Weighted clusters for the spin-1/2 ring-exchange model on a five-coordinated trigonal net, J = (0.2, 1, 0.2), K = 0.05

Spins 1/2 sit on an infinite five-coordinated trigonal net. Its 3D cell has six sites (A1 to A6), and A2(0,1,0) is A2 shifted by (0,1,0) cells. Each cell's 15 bonds form three symmetry classes:
class 1, J₁ = 0.2: A1–A2, A1–A2(0,1,0), A3–A6, A3–A6(1,0,0), A4–A5, A4–A5(1,1,0) (making chains)
class 2, J₂ = 1: A1–A5(0,1,−1), A2–A6(0,0,1), A3–A4 (making dimers)
class 3, J₃ = 0.2: A1–A4(−1,0,0), A1–A6, A2–A3, A2–A5, A3–A5(0,0,−1), A4–A6(1,0,1) (making chains)
H = Σ J Sᵢ·Sⱼ + K Σ R counts each bond once, with K = 0.05 and ħ = 1. Each cell has a term R on the rings A1–A2–A6(0,0,1)–A4(−1,0,0), A1–A2(0,1,0)–A3(0,1,0)–A5(0,1,−1), A1–A4(−1,0,0)–A3(−1,0,0)–A6, A1–A5(0,1,−1)–A4(−1,0,−1)–A6, A2–A3–A4–A5 and A2–A5–A3(0,0,1)–A6(0,0,1). It is the cyclic permutation of the four spins plus its inverse. Bound the ground-state energy per site, e.

Bounds are rounded outwards (lower ones down, upper ones up), and a tiny safety margin can shift even round values. Gaps and percentages come from the printed numbers.

Let c₁, c₂, c₃ be the means of ⟨S·S⟩ over each class and r that of ⟨R⟩ over the rings. Then e = 0.2 c₁ + 0.5 c₂ + 0.2 c₃ + 0.05 r. One bond has S·S = −3/4, 1/4 at total spin 0, 1, with levels −0.15, 0.05 in classes 1 and 3; −0.75, 0.25 in class 2. R lies between −2 and 2. Term by term, e ≥ −2 × 0.15 − (1/2) × 0.75 − 0.1 = −0.7750.

Any state bounds e from above. These repeat a unit along the given cell vectors, perhaps with commuting or disjoint gates on top, so that interval arithmetic can evaluate them on the infinite lattice.
optimized unit | repeated by | e ≤
twelve unentangled spins | (1,0,0) (0,1,0) (0,0,2) | −0.225 + 10⁻⁶
one 16-site and one 8-site cluster | (1,2,0) (1,0,0) (0,0,2) | −0.4020
one 16-site and one 8-site cluster joined by five 4-site and one 3-site gate | (1,2,0) (1,0,0) (0,0,2) | −0.4024

For Anderson's cluster bound, spread one cell's total couplings, 1.2 for c₁, 3 for c₂, 1.2 for c₃ and 0.3 for r, over the matching terms in a cluster, to make an operator W. Averaged over its symmetry copies, ⟨W⟩ = 6e in the ground state, so e ≥ λ/6 for its lowest eigenvalue λ. The weights can be tuned, and other terms added with weights that cancel over equivalent places, since neither changes that average. These are six of 48 clusters tried with tuned weights, each the best trade-off of bound and simplicity in its size range, except III, picked as a weaker contrast:
I, a class-2 bond with four of its eight neighbours: A1, A5(0,1,−1), A6, A3(0,1,0), A2(0,1,0), A4(−1,0,−1)
II, a square with four of its twelve neighbours: A1, A2, A6(0,0,1), A4(−1,0,0), A5(0,1,0), A1(0,0,1), A6, A3(−1,0,0)
III, a class-2 bond with four of its eight neighbours and two further sites: A1, A5(0,1,−1), A6, A3(0,1,0), A2(0,1,0), A4(−1,0,−1), A2(0,0,−1), A4(0,1,0)
IV, A1 with its five neighbours and five further sites: A1, A6, A4(−1,0,0), A5(0,1,−1), A2(0,1,0), A2, A3(−1,0,0), A3(0,1,0), A5(0,1,0), A4(−1,0,−1), A6(0,0,1)
V, A1 with its five neighbours and seven further sites: A1, A6, A4(−1,0,0), A5(0,1,−1), A2(0,1,0), A2, A3(−1,0,0), A3(0,1,0), A5(0,1,0), A4(−1,0,−1), A6(0,0,1), A3, A2(0,0,−1)
VI, a hexagon with eight of its 16 neighbours: A1, A2, A1(0,−1,0), A5(0,0,−1), A2(0,0,−1), A6, A3, A4(−1,0,0), A3(−1,0,0), A4(−1,0,−1), A5(0,1,−1), A6(0,0,1), A1(0,0,−1), A4(0,0,−1)

The table has certified lower bounds on e, with the number of free weights in brackets. The gap is from a row's best bound to the best trial state's energy, relative to 0.4149, that state's depth below the infinite-temperature energy 0.0125.
cluster | sites | bonds by class | equal weights | tuned weights | added pair terms | added four-site terms | gap | seconds
I | 6 | 2+1+4 | −0.4256 | −0.4256 (1) | none free | none free | 5.6% | <0.1
II | 8 | 3+3+4 | −0.4257 | −0.4157 (9) | −0.4151 (17) | −0.4149 (62) | 3.0% | 0.3
III | 8 | 2+3+4 | −0.4697 | −0.4256 (2) | −0.4251 (3) | none free | 5.5% | 0.2
IV | 11 | 5+3+7 | −0.4381 | −0.4135 (15) | −0.4128 (34) | not run | 2.5% | 1
V | 13 | 6+4+8 | −0.4351 | −0.4131 (18) | −0.4126 (50) | not run | 2.5% | 9
VI | 14 | 7+5+8 | −0.4213 | −0.4130 (22) | −0.4119 (61) | not run | 2.3% | 15
On VI, tuned weights close 44% of the gap from −0.4213 and added pair terms 5.8%.

Number the sites of II from 1 to 8. Each row's terms share its weight evenly.
for | terms | equal weight | mean in a ground state of that W | tuned weight
c₁ | 1–2 | 0.4 | −0.179 | 0.003
c₁ | 4–5 | 0.4 | −0.105 | 0.658
c₁ | 7–8 | 0.4 | −0.028 | 0.539
c₂ | 2–3 | 1 | −0.702 | 0.062
c₂ | 4–8 | 1 | −0.729 | 2.613
c₂ | 5–6 | 1 | −0.727 | 0.325
c₃ | 1–4 | 0.3 | −0.042 | 0.458
c₃ | 1–7 | 0.3 | −0.708 | 0.264
c₃ | 3–4 | 0.3 | −0.046 | 0.448
c₃ | 3–6 | 0.3 | −0.071 | 0.03
r | 1–2–3–4 | 0.1 | −0.559 | 0.082
r | 1–4–8–7 | 0.1 | 0.968 | 0.118
r | 6–5–4–3 | 0.1 | −0.523 | 0.1
Equal weights let c₃ be −0.708 on 1–7 but −0.042 on the equivalent 1–4. Tuning gives these two terms the weights 0.26 and 0.46, and both means become −0.058 in a mixture of the tuned W's lowest states. For total Sᶻ = 0, 1, 2, 3, 4, W's lowest levels are −2.4942, −2.4942, −2.3393, −1.9217, 1.9500. With these rounded weights, interval Cholesky factorization proves W ≥ −2.4942, so e ≥ −0.4157.

That optimum still tells apart operators that the lattice makes equivalent. Added terms equalize the set below, the best of up to four tried, using one of the eight further free weights.
added terms | mean beforehand | weight
S·S on 2–5 | −0.086 | −0.173
S·S on 2–8 | −0.055 | 0.173
The 13 earlier weights are now −0.013, 0.672, 0.541, 0.073, 2.605, 0.322, 0.405, 0.241, 0.373, 0.181, 0.066, 0.108, 0.126. With this rounding, W ≥ −2.4915, so e ≥ −0.4153, a gain of 0.0004. The table's −0.4151 comes from a separate certificate, with all 17 free weights tuned to seven decimals.

The best lower bound is the table's entry for VI with added pair terms, whose certificate isn't printed. So −0.4119 ≤ e ≤ −0.4024, which is 0.1774 to 0.1869 below the unentangled state's −0.225. Diagonalizing 18 sites with periods (1,1,−1) (1,0,1) (0,1,1) gives an uncertified −0.4043.
uncertified mean | optimum of cluster VI | best trial state | difference × coefficient in e
c₁ | −0.0920 | −0.0142 | 0.0156
c₂ | −0.7221 | −0.7452 | −0.0116
c₃ | −0.0337 | −0.0098 | 0.0048
r | −0.5132 | −0.5004 | 0.0006
The last column adds up to 0.0094, which differs from cluster VI's gap of 0.0095 owing to rounding.

Retuning cluster V, without added terms, at other values of K gives these bounds, beside its uncertified means:
K | e ≥ | c₁ | c₂ | c₃ | r
−0.55 | −0.8751 | 0.25 | 0.25 | 0.25 | 2.00
−0.35 | −0.6042 | −0.19 | −0.32 | −0.22 | 1.03
−0.15 | −0.4347 | −0.21 | −0.50 | −0.26 | 0.60
0.25 | −0.5717 | −0.14 | −0.59 | 0.002 | −1.01
0.45 | −0.7983 | −0.14 | −0.42 | −0.05 | −1.23
0.85 | −1.3244 | −0.10 | −0.24 | −0.12 | −1.37
Used as a trial state at another K, the original ground state has energy e + (r)(K − 0.05), which can't be below that row's bound. Since e ≤ −0.4024, K = 0.25 gives r ≥ (−0.5717 + 0.4024)/0.2 ≥ −0.847 and K = −0.15 gives r ≤ (−0.4347 + 0.4024)/(−0.2) ≤ 0.162.